Temple and Lehmann bounds for a sum of two powers in the s wave

In the continuum in three dimensions, H = −∇² + V(r) (ħ = 1, mass ½), with V(r) = r + 0.2√r. Bound the lowest level E with ℓ = 0, using N-term polynomials in r times r e^(−0.9r) or in r² times r e^(−0.3r²) as reduced radial functions. Errors are relative to the kinetic energy.

Bounds are rounded outwards (lower ones down, upper ones up), and Temple's parameter ρ is rounded down. Errors and the gap come from the printed numbers.

Temple's bound, E ≥ ⟨H⟩ − σ²/(ρ − ⟨H⟩) with σ² = ⟨H²⟩ − ⟨H⟩², follows from (H − E)(H − ρ) ≥ 0. It needs a ρ above ⟨H⟩ and no higher than the rest of this sector's spectrum. Interval arithmetic shows V ≥ 6.2536 − 0.00442176/sinh²(0.28r) − 5.49914064 sech²(0.28r). That Pöschl–Teller potential, a constant plus α²s(s − 1)/sinh²(αr) − α²b(b + 1) sech²(αr) with α = 0.28, s = 0.94 and b = 7.89, adds −α²(b − s − 2n)² to that constant for n nodes. It therefore has its second level at 6.2536 − (0.28·4.95)² ≈ 4.333, so take ρ = 4.33. For reference, node counting gives 2.5797148 < E < 2.5797149, with a kinetic energy near 0.820. The tables give the N-term Ritz upper bound, that state's variance and Temple bound, and Lehmann's lower bound. Brackets give errors from the middle of the node count's interval.

For u = r e^(−0.9r), Hu/u = 1.8/r − 0.81 + 0.2√r + r. ⟨1/r⟩ = 0.9, ⟨√r⟩ = 5√5 √π/16 ≈ 1.2385398 and ⟨r⟩ = 5/3 ≈ 1.6666667, so ⟨H⟩ ≈ 2.72437. The square is 3.24/r² − 2.916/r + 0.72/√r + 4.2561 − 0.324√r − 1.58r + 0.4r^(3/2) + r², so ⟨H²⟩ ≈ 5.2488 − 2.6244 + 0.6421 + 4.2561 − 0.4013 − 2.6333 + 0.9633 + 3.7037 ≈ 9.155 and σ² ≈ 1.733. Temple subtracts 1.733/1.606 ≈ 1.079.
With u normalized and ru added, the matrices of 1, H and H² are S ≈ [[1, 1.66667], [1.66667, 3.7037]], H ≈ [[2.72437, 4.63536], [4.63536, 12.4922]] and G ≈ [[9.15495, 12.2226], [12.2226, 48.3534]]. From the unrounded entries, Ritz's equation is λ² − 7.70179λ + 13.5506 ≈ 0. Lehmann's bound, the best Temple bound in the span, is the root below ρ of det(G − ρH − λ(H − ρS)), here λ² − 22.58606λ + 47.80504 ≈ 0.
N | Ritz | its σ² | its Temple bound | Lehmann
1 | 2.725 (18%) | 1.733 | 1.645 (114%) | 1.645 (114%)
2 | 2.721 (17%) | 2.08 | 1.42 (141%) | 2.364 (26%)
3 | 2.6254 (5.6%) | 0.357 | 2.415 (20%) | 2.558 (2.6%)
4 | 2.58502 (0.65%) | 0.0699 | 2.544 (4.4%) | 2.569 (1.3%)
6 | 2.5819 (0.27%) | 0.0733 | 2.539 (5.0%) | 2.5765 (0.39%)
8 | 2.579796 (0.0099%) | 0.001484 | 2.57894 (0.094%) | 2.57937 (0.042%)
At N = 8 (0.1 s), the Ritz state's innermost 1% of probability carries 42% of σ², and its outermost 1% carries 43%.

For u = r e^(−0.3r²), Hu/u = 1.8 + 0.2√r + r − 0.36r². ⟨√r⟩ ≈ 1.1783174, ⟨r⟩ = 2√15/(3√π) ≈ 1.4567312 and ⟨r²⟩ = 5/2 = 2.5, so ⟨H⟩ ≈ 2.5923947. The square is 3.24 + 0.72√r + 3.64r + 0.4r^(3/2) − 0.296r² − 0.144r^(5/2) − 0.72r³ + 0.1296r⁴, so ⟨H²⟩ ≈ 3.2400000 + 0.8483886 + 5.3025017 + 0.7501234 − 0.7400000 − 0.4948933 − 3.4961550 + 1.3500000 ≈ 6.759965 and σ² ≈ 0.039455. Temple subtracts 0.039455/1.7376 ≈ 0.02271.
Adding r²u gives S ≈ [[1, 2.5], [2.5, 10.4167]], H ≈ [[2.59239, 6.29312], [6.29312, 34.3042]] and G ≈ [[6.75997, 15.6542], [15.6542, 124.207]]. From the unrounded entries, Ritz's equation is λ² − 7.162252λ + 11.83840 ≈ 0. Lehmann's is λ² − 8.237457λ + 14.56584 ≈ 0.
N | Ritz | its σ² | its Temple bound | Lehmann
1 | 2.5924 (1.5%) | 0.0395 | 2.569 (1.3%) | 2.569 (1.3%)
2 | 2.5882 (1.0%) | 0.0360 | 2.567 (1.6%) | 2.5701 (1.2%)
3 | 2.58017 (0.056%) | 0.00475 | 2.5774 (0.28%) | 2.5776 (0.26%)
4 | 2.58011 (0.048%) | 0.00412 | 2.5777 (0.25%) | 2.5778 (0.23%)
6 | 2.579787 (0.0088%) | 0.001286 | 2.57905 (0.081%) | 2.57907 (0.079%)
8 | 2.579740 (0.0031%) | 0.000605 | 2.57939 (0.040%) | 2.57940 (0.038%)
At N = 8 (0.1 s), the Ritz state's innermost 1% of probability carries 43% of σ², and its outermost 1% carries 7%. The node count's ρ = 4.4 would take Lehmann's bound to 2.57943 (0.035%).

With ρ = 4.33, the tables give at best 2.57940 ≤ E ≤ 2.579740, a gap of 0.041%.